Weighted cluster bounds for the t–J model on the stacked Lieb lattice at n = 1/2

Spin-½ electrons move on an infinite three-dimensional lattice with sites A, B and C in each cell, and the operators c are projected so that no site is doubly occupied. Each cell's bonds, with the far end's cell offset in brackets, are of three types:
  α: A–B, A–C, B–A(1,0,0), C–A(0,1,0), with t = 1, J = 0.4
  β (between layers): A–A(0,0,1), with t = 0.5, J = 0.1
  γ (between layers): B–B(0,0,1), C–C(0,0,1), with t = 0.5, J = 0.1
Coordination numbers are 6 for A, and 4 for B and C.

  H = Σ_bonds [−t T_ij + J(S_i·S_j − (1/4) n_i n_j)],

with T_ij = Σ_σ (c†_iσ c_jσ + h.c.), n_i = n_i↑ + n_i↓ and S_i the spin at i. There are n = 1/2 electrons per site, or 3/2 per cell, and e is the ground-state energy per site. How well do clusters of 2 to 10 sites bound e from below?

Bounds are rounded outwards (lower ones down, upper ones up). Unless stated otherwise, gaps and percentages come from the printed numbers.

Single bonds. First write H as a sum of two-site operators h.
  α, 4 per cell (1 = A, 2 = B): h = −T_12 + 0.4 S_1·S_2 − 0.1 n_1 n_2. With N = 0 to 2 electrons the lowest levels are 0, −1 and −0.4.
  β, 1 per cell (1 = A, 2 = A): h = −0.5 T_12 + 0.1 S_1·S_2 − 0.025 n_1 n_2. The levels are 0, −0.5 and −0.1.
  γ, 2 per cell (1 = B, 2 = B): the same h as β.
The minima add, so e ≥ [4 × (−1) − 0.5 + 2 × (−0.5)]/3 ≥ −1.8334.

Upper bounds come from trial states. Uncorrelated sites, filled at random, have energy −19/480. A Fermi sea with one fixed spin direction on each site (a net spin of 0.25 per site) gives e ≤ −0.7483. Separate rods holding 5/7 of the bonds, in matrix-product states of bond dimension 50, give e ≤ −0.6977. A gap is the distance from a lower bound to −0.7483, relative to the energy −19/480 + 0.7483 ≈ 0.7087 gained over the uncorrelated sites.

Anderson's clusters. Averaging a ground state over the lattice's symmetries keeps its energy and gives equivalent terms equal means. The equivalent sites are B ~ C. So if a cluster operator h has the same total coefficient, for each type of term, as one cell of H − μ Σ n_i, then 3e − 1.5μ = ⟨h⟩, which is at least the lowest level λ of h over all sectors of particle number and Sᶻ. Each bound has its own best μ, and a cluster's means refer to a mixture of the lowest states of h with the right density. Several clusters (I, II, …) may share h, and then their λ add. In equal sharing, each of them counts once for every symmetric copy that it has per cell. The table gives the lower bound on e when each total is shared equally, and when the shares are optimized. Sites are named by position, so B100 is site B of cell (1,0,0).
row | sites | shape | bonds | largest sector | equal weights | optimized | gap | seconds
(a) | A000 B000 A001; A000 B000 B001 | path; path | 1α 1β; 1α 1γ | 6 | −1.4825 | −1.4669 | 101% | 0.1
(b) | A000 B000 A001 B001 | 4-ring | 2α 1β 1γ | 12 | −1.4651 | −1.4651 | 101% | <0.1
(c) | A000 B000 C000 A001 B001 | 4-ring, one dangling site | 3α 1β 1γ | 30 | −1.2707 | −1.2447 | 70% | 0.2
(d) | A000 B000 A001 B001 B002 | 4-ring, one dangling site | 2α 1β 2γ | 30 | −1.4248 | −1.4137 | 94% | 0.1
(e) | A000 B000 C000 A001 B001 C001 | two 4-rings | 4α 1β 2γ | 90 | −1.1485 | −1.1485 | 56% | <0.1
(f) | A000 B000 A001 B001 B002 A101 | 4-ring, two dangling sites | 3α 1β 2γ | 90 | −1.2664 | −1.2013 | 64% | 0.3
(g) | B010 B011 C100 C101 A110 B110 A111 | two 4-rings, one dangling site | 5α 1β 2γ | 210 | −1.1071 | −1.0938 | 49% | 0.4
(h) | A000 B000 A001 B001 B002 A100 A101 | two 4-rings, one dangling site | 4α 2β 2γ | 210 | −1.1715 | −1.1332 | 54% | 0.4
(i) | B010 B011 C100 C101 A110 B110 A111 B111 | three 4-rings | 6α 1β 3γ | 560 | −1.0419 | −1.0419 | 41% | 0.3
(j) | B000 A001 B001 A002 B002 B003 A101 A102 | two 4-rings, two dangling sites | 4α 2β 3γ | 560 | −1.1832 | −1.1321 | 54% | 0.7
(k) | B010 B011 C100 C101 A110 B110 C110 A111 B111 | three 4-rings, one dangling site | 7α 1β 3γ | 1680 | −1.0193 | −1.0069 | 36% | 2
(l) | A000 B000 A001 B001 A002 B002 B003 A101 A102 | three 4-rings, one dangling site | 5α 3β 3γ | 1680 | −1.2053 | −1.1292 | 54% | 5
(m) | B010 B011 C100 C101 A110 B110 C110 A111 B111 C111 | four 4-rings | 8α 1β 4γ | 4200 | −0.9725 | −0.9725 | 32% | 1
(n) | B010 A011 B011 B012 C101 A110 A111 B111 C111 A112 | two 4-rings, four dangling sites | 7α 2β 2γ | 4200 | −1.1342 | −1.0093 | 37% | 6
With equal weights (h), (j), (l) and (n) each lose to some smaller cluster.

Number the sites as listed, from 1. Row (a) has bonds α 12, β 13 in I and α 12, γ 23 in II. Its optimized weights, at μ = −0.5, round to
  h on I = −1.34 T_12 − 0.5 T_13 + 0.68 S_1·S_2 + 0.1 S_1·S_3 − 0.03 n_1 n_2 − 0.025 n_1 n_3 + 0.17 n_1 + 0.05 n_3 + 0.26 n_2.
  h on II = −2.66 T_12 − T_23 + 0.92 S_1·S_2 + 0.2 S_2·S_3 − 0.37 n_1 n_2 − 0.05 n_2 n_3 + 0.28 n_1 + 0.6 n_2 + 0.14 n_3.
With 0, 1, 2, … electrons the lowest levels are about 0.00, −1.230, −1.236, −0.09 on I; 0.00, −2.416, −2.418, −0.10 on II. The proved minima give e ≥ [−1.2361 − 2.4185 − 0.5 × 1.5]/3 = −1.4682. A separate certificate, not shown, has less rounded coefficients, and its own minima over all particle numbers give −1.4669.

Row (c) has bonds α 12 13 45, β 14, γ 25. Its optimized weights, at μ = −0.11, round to
  h = −2.17 T_12 − 1.32 T_13 − 0.51 T_45 − 0.5 T_14 − T_25 + 0.15 S_1·S_2 + 1.61 S_1·S_3 − 0.16 S_4·S_5 + 0.1 S_1·S_4 + 0.2 S_2·S_5 − 1.12 n_1 n_2 + 0.79 n_1 n_3 − 0.07 n_4 n_5 − 0.025 n_1 n_4 − 0.05 n_2 n_5 + 0.32 n_1 − 0.21 n_4 + 0.49 n_2 − 0.07 n_3 − 0.2 n_5.
The levels are about 0.00, −2.48, −3.568, −3.570, −3.29, −1.52. The proved minimum gives e ≥ [−3.5697 − 0.11 × 1.5]/3 = −1.2449. A separate certificate with less rounded coefficients gives −1.2447.

Row (f) has bonds α 12 34 46, β 13, γ 24 45. Its optimized weights, at μ = −0.19, round to
  h = −0.23 T_12 − 2.71 T_34 − 1.06 T_46 − 0.5 T_13 − 0.62 T_24 − 0.38 T_45 − 0.1 S_1·S_2 + 0.95 S_3·S_4 + 0.75 S_4·S_6 + 0.1 S_1·S_3 + 0.06 S_2·S_4 + 0.14 S_4·S_5 − 0.18 n_1 n_2 − 1.81 n_3 n_4 + 1.59 n_4 n_6 − 0.025 n_1 n_3 − 0.21 n_2 n_4 + 0.16 n_4 n_5 − 0.04 n_1 + 1.02 n_3 − 0.79 n_6 − 0.03 n_2 + 0.52 n_4 − 0.11 n_5.
The levels are about 0.00, −2.51, −3.25, −3.319, −3.313, −3.16, −0.83. The proved minimum gives e ≥ [−3.3191 − 0.19 × 1.5]/3 ≥ −1.2014. A separate certificate with less rounded coefficients gives −1.2013.

Row (k) has bonds α 15 28 35 48 56 57 89, β 58, γ 12 34 69. In its certificate, at μ = −0.26, h is the sum over rows of the coefficient times the average of the operators.
operators | equal share | mean at equal shares (uncertified) | optimized coefficient, rounded
T_ij on α bonds, total −4:
  T_15, T_35, T_56 | 3/7 | 0.49 | −2.16
  T_28, T_48, T_89 | 3/7 | 0.55 | −1.45
  T_57 | 1/7 | 0.62 | −0.39
S_i·S_j on α bonds, total 1.6:
  S_1·S_5, S_3·S_5, S_5·S_6 | 3/7 | −0.05 | 0.84
  S_2·S_8, S_4·S_8, S_8·S_9 | 3/7 | −0.03 | 0.87
  S_5·S_7 | 1/7 | −0.08 | −0.11
n_i n_j on α bonds, total −0.4:
  n_1 n_5, n_3 n_5, n_5 n_6 | 3/7 | 0.21 | −0.07
  n_2 n_8, n_4 n_8, n_8 n_9 | 3/7 | 0.19 | −0.48
  n_5 n_7 | 1/7 | 0.15 | 0.15
n_i on A, total 0.26:
  n_5 | 1/2 | 0.52 | −0.03
  n_8 | 1/2 | 0.50 | 0.29
n_i on B and C, total 0.52:
  n_1, n_3, n_6 | 3/7 | 0.49 | 0.17
  n_2, n_4, n_9 | 3/7 | 0.52 | 0.47
  n_7 | 1/7 | 0.44 | −0.12
The terms that leave no choice add −0.5 T_58 − (T_12 + T_34 + T_69)/3 + 0.1 S_5·S_8 − 0.025 n_5 n_8 + 0.2(S_1·S_2 + S_3·S_4 + S_6·S_9)/3 − 0.05(n_1 n_2 + n_3 n_4 + n_6 n_9)/3.
The levels are about 0.00, −1.50, −2.35, −2.51, −2.630, −2.631, −2.53, −2.20, −1.59, −0.51. The proved minimum gives e ≥ [−2.6310 − 0.26 × 1.5]/3 = −1.0070. A separate certificate with less rounded coefficients gives −1.0069. Equal weights let ⟨T_57⟩ exceed ⟨T_15⟩ by 0.13, and the optimum brings both to about 0.52.

Reweighting (k) gains 0.0124, or 4.6% of its gap at equal weights. By the unrounded bounds of separate runs, reweighting only T_ij gives 51% of that gain, only S_i·S_j gives 17%, only n_i n_j gives 10% and only n_i gives 7%. Reweighting all but T_ij gives 75%, all but S_i·S_j gives 77%, all but n_i n_j gives 97% and all but n_i gives 91%.

The gap 0.2586 of (k) splits among the terms of H by the difference of their uncertified means:
term | coefficient per site | mean in the bound | in the best trial state | part of the gap
T_ij on α bonds | −4/3 | 0.5193 | 0.4730 | 0.062
T_ij on β bonds | −1/6 | 0.3176 | 0.0347 | 0.047
T_ij on γ bonds | −1/3 | 0.6164 | 0.3357 | 0.094
S_i·S_j on α bonds | 8/15 | −0.0432 | 0.0485 | 0.049
S_i·S_j on γ bonds | 1/15 | −0.0211 | 0.0555 | 0.005
Four smaller terms, not listed, make up 0.002.

Result: −0.9725 ≤ e ≤ −0.7483, a gap of 32%. The lower bound comes from row (m), by a separate certificate that is not shown.